The bottom of a frustrated band on an infinite decorated chain of three sites per cell

The operator cᵢ† puts a particle on site i. H is the sum of h over all shifts of the site numbers by multiples of 3. Enclose the lowest one-particle energy E₀ for
  (a) h = (−c₁†c₃ − c₁†c₄ − 2c₁†c₅ − c₂†c₃ + c₃†c₆ + h.c.)
  (b) h = (2c₁†c₃ − c₁†c₄ − c₁†c₅ − 2c₂†c₃ + 2c₃†c₆ + h.c.) + c₁†c₁ + c₃†c₃
  (c) h = (c₁†c₃ + c₁†c₄ + c₁†c₅ + c₂†c₃ − 2c₃†c₆ + h.c.) − c₁†c₁ − c₃†c₃
  (d) h = (c₁†c₃ + c₁†c₄ + c₁†c₅ + c₂†c₃ − c₃†c₆ + h.c.) − c₁†c₁ + c₃†c₃

Bounds are rounded outwards (lower ones down, upper ones up). Percentages come from the rounded numbers as printed.

(a) For amplitudes that gain a phase z = exp(ik) per cell, H becomes
  [−z − z⁻¹, −2z, −1]
  [−2z⁻¹, 0, −1]
  [−1, −1, z + z⁻¹]
Making every hopping negative can only lower E₀, as replacing ψ by |ψ| shows. The least ratio Hψ/ψ of any positive ψ is then a lower bound (Barta). With all hoppings negative and z = 1, (9, 6, 7) goes to (−37, −25, −29), so E₀ ≥ −25/6 ≥ −4.17.

With the true signs, and x = cos k in [−1, 1], the leading minors of H + 3.6 are
  −2x + 3.6 ≥ 1.6, least at x = 1
  −7.2x + 8.96 ≥ 1.76, least at x = 1
  −14.4x² − 10x + 25.056 ≥ 0.656, least at x = 1
The last is never negative and the others are positive, so by Sylvester's criterion E₀ ≥ −3.6. But det(H + 3.5) = −14x² − 10x + 21.875 is −2.125 at x = 1, so a level lies below −3.5.

Hence −3.6 ≤ E₀ ≤ −3.5, a gap of 2.9% of the upper bound's depth below the spectrum's mean (at 0). Numerically (uncertified) E₀ ≈ −3.5771, so the upper bound has 77% of the slack.

(b) Now H(z) is
  [1 − z − z⁻¹, −z, 2]
  [−z⁻¹, 0, −2]
  [2, −2, 1 + 2z + 2z⁻¹]
With all hoppings negative and z = 1, (5, 4, 8) goes to (−25, −21, −42), so E₀ ≥ −21/4 = −5.25.

With the true signs, the leading minors of H + 4.7 are
  −2x + 5.7 ≥ 3.7, least at x = 1
  −9.4x + 25.79 ≥ 16.39, least at x = 1
  −37.6x² + 65.58x + 105.403 ≥ 2.223, least at x = −1
So E₀ ≥ −4.7. But det(H + 4.6) = −36.8x² + 63.52x + 97.856 is −2.464 at x = −1, so a level lies below −4.6.

Hence −4.7 ≤ E₀ ≤ −4.6, a gap of 1.9% of the upper bound's depth below the spectrum's mean (at 2/3). Numerically E₀ ≈ −4.6533, so the upper bound has 53% of the slack.

(c) Now H(z) is
  [−1 + z + z⁻¹, z, 1]
  [z⁻¹, 0, 1]
  [1, 1, −1 − 2z − 2z⁻¹]
With all hoppings negative and z = 1, (3, 2, 6) goes to (−17, −9, −35), so E₀ ≥ −35/6 ≥ −5.84.

With the true signs, the leading minors of H + 5.3 are
  2x + 4.3 ≥ 2.3, least at x = −1
  10.6x + 21.79 ≥ 11.19, least at x = −1
  −42.4x² − 41.58x + 84.097 ≥ 0.117, least at x = 1
So E₀ ≥ −5.3. But det(H + 5.2) = −41.6x² − 39.68x + 78.128 is −3.152 at x = 1, so a level lies below −5.2.

Hence −5.3 ≤ E₀ ≤ −5.2, a gap of 2.2% of the upper bound's depth below the spectrum's mean (at −2/3). Numerically E₀ ≈ −5.2965, so the upper bound has 97% of the slack.

(d) Now H(z) is
  [−1 + z + z⁻¹, z, 1]
  [z⁻¹, 0, 1]
  [1, 1, 1 − z − z⁻¹]
With all hoppings negative and z = 1, (2, 1, 1) goes to (−8, −3, −4), so E₀ ≥ −4.

With the true signs, the leading minors of H + 3.6 are
  2x + 2.6 ≥ 0.6, least at x = −1
  7.2x + 8.36 ≥ 1.16, least at x = −1
  −14.4x² + 16.4x + 32.256 ≥ 1.456, least at x = −1
So E₀ ≥ −3.6. But det(H + 3.5) = −14x² + 16x + 28.875 is −1.125 at x = −1, so a level lies below −3.5.

Hence −3.6 ≤ E₀ ≤ −3.5, a gap of 2.9% of the upper bound's depth below the spectrum's mean (at 0). Numerically E₀ ≈ −3.5446, so the lower bound has 55% of the slack.